A one-dimensional mixture of three Bose gases with contact repulsion

Spinless particles fill an infinite line, with ħ = 1, total density 1 and pair potentials λc δ(x − x′). We bound the ground-state energy per particle, E, at λ = 0.02, 0.1, 0.5 and 10.

Species | Density | Mass | c with A | c with B | c with C
A (boson) | 0.7 | 1 | 8 | 3 | 0
B (boson) | 0.2 | 1 | 3 | 4 | 2
C (boson) | 0.1 | 1 | 0 | 2 | 2

Bounds on E and e(γ) are rounded outwards (lower ones down, upper ones up). Gaps come from the printed numbers.

A Lieb–Liniger gas of density n, inverse mass μ and coupling g has the energy density μn³e(γ)/2, with γ = g/(μn). Here e rises from γ at weak coupling to π²/3, and is enclosed from its integral equation, at the unrounded γ. The lowest state of any symmetry is bosonic, so this is a lower bound for any set of species that share μ and g. Split H into such pieces, where the μ's of those that hold a species add to at most its 1/mass, and the g's of those that hold a pair to at most its λc. The pieces' energies add to a lower bound.

λ | Piece | n | μ | g | γ | e(γ) ≥ | Energy
0.02 | AB | 0.9 | 0.45 | 0.06 | 0.148 | 0.12536 | 0.020562
0.02 | BC | 0.3 | 0.55 | 0.02 | 0.121 | 0.10425 | 0.000774
0.02 | A | 0.7 | 0.55 | 0.1 | 0.260 | 0.20790 | 0.019610
0.02 | C | 0.1 | 0.45 | 0.02 | 0.444 | 0.33137 | 0.000075
So E ≥ 0.04102. Unused coupling: BC 0.02.
0.1 | AB | 0.9 | 0.46 | 0.3 | 0.725 | 0.4963 | 0.08321
0.1 | BC | 0.3 | 0.54 | 0.1 | 0.617 | 0.4358 | 0.00318
0.1 | A | 0.7 | 0.54 | 0.5 | 1.32 | 0.7877 | 0.07295
0.1 | C | 0.1 | 0.46 | 0.1 | 2.17 | 1.109 | 0.00026
So E ≥ 0.1596. Unused coupling: BC 0.1.
0.5 | AB | 0.9 | 0.51 | 1.5 | 3.27 | 1.420 | 0.2640
0.5 | BC | 0.3 | 0.49 | 0.5 | 3.40 | 1.452 | 0.0096
0.5 | A | 0.7 | 0.49 | 2.5 | 7.29 | 2.074 | 0.1743
0.5 | C | 0.1 | 0.51 | 0.5 | 9.80 | 2.296 | 0.0006
So E ≥ 0.448. Unused coupling: BC 0.5.
10 | AB | 0.9 | 1 | 30 | 33.3 | 2.929 | 1.0676
10 | C | 0.1 | 1 | 20 | 200 | 3.225 | 0.0016
So E ≥ 1.069. Unused coupling: AA 50, BB 10, BC 20.

From above, a group of species shares one Lieb–Liniger wavefunction, with μ averaged over its particles and g over its pairs. Groups that overlap are independent, and add the mean field λc n n′ for each two of their species. Separate domains divide the line; n is then the density inside one, and its energy is weighted by its share.

λ | Group | Domain (share) | n | μ | g | γ | e(γ) ≤ | Energy
0.02 | A | 1 (1) | 0.7 | 1 | 0.16 | 0.229 | 0.1856 | 0.031830
0.02 | BC | 1 (1) | 0.3 | 1 | 13/225 | 0.193 | 0.1592 | 0.002149
Mean field adds 0.008400, so E ≤ 0.04238.
0.1 | A | 1 (1) | 0.7 | 1 | 0.8 | 1.14 | 0.7072 | 0.12128
0.1 | BC | 1 (1) | 0.3 | 1 | 13/45 | 0.963 | 0.6210 | 0.00838
Mean field adds 0.04200, so E ≤ 0.1717.
0.5 | AB | 1 (1) | 0.9 | 1 | 82/27 | 3.37 | 1.446 | 0.5271
0.5 | C | 1 (1) | 0.1 | 1 | 1 | 10.0 | 2.311 | 0.0012
Mean field adds 0.0200, so E ≤ 0.549.
10 | A | 1 (0.78) | 35/39 | 1 | 80 | 89.1 | 3.148 | 0.8874
10 | C | 1 (0.78) | 5/39 | 1 | 20 | 156 | 3.208 | 0.0026
10 | B | 2 (0.22) | 10/11 | 1 | 40 | 44.0 | 3.011 | 0.2488
So E ≤ 1.139.

Method | λ = 0.02 | λ = 0.1 | λ = 0.5 | λ = 10
E ≥, pieces of one species (0.03 s per λ) | 0.03318 | 0.1260 | 0.332 | 0.559
E ≥, pieces of up to two species (0.04 s) | 0.04102 | 0.1596 | 0.448 | 1.069
E ≥, pieces of up to three species (0.04 s) | 0.04102 | 0.1596 | 0.448 | 1.069
E ≤, all independent | 0.04239 | 0.1721 | 0.563 | 5.160
E ≤, one group | 0.04378 | 0.1837 | 0.608 | 1.522
E ≤, all apart | 0.05392 | 0.2183 | 0.671 | 1.530
E ≤, best grouping | 0.04238 | 0.1717 | 0.549 | 1.139
best gap/upper bound | 3.2% | 7.0% | 18% | 6.1%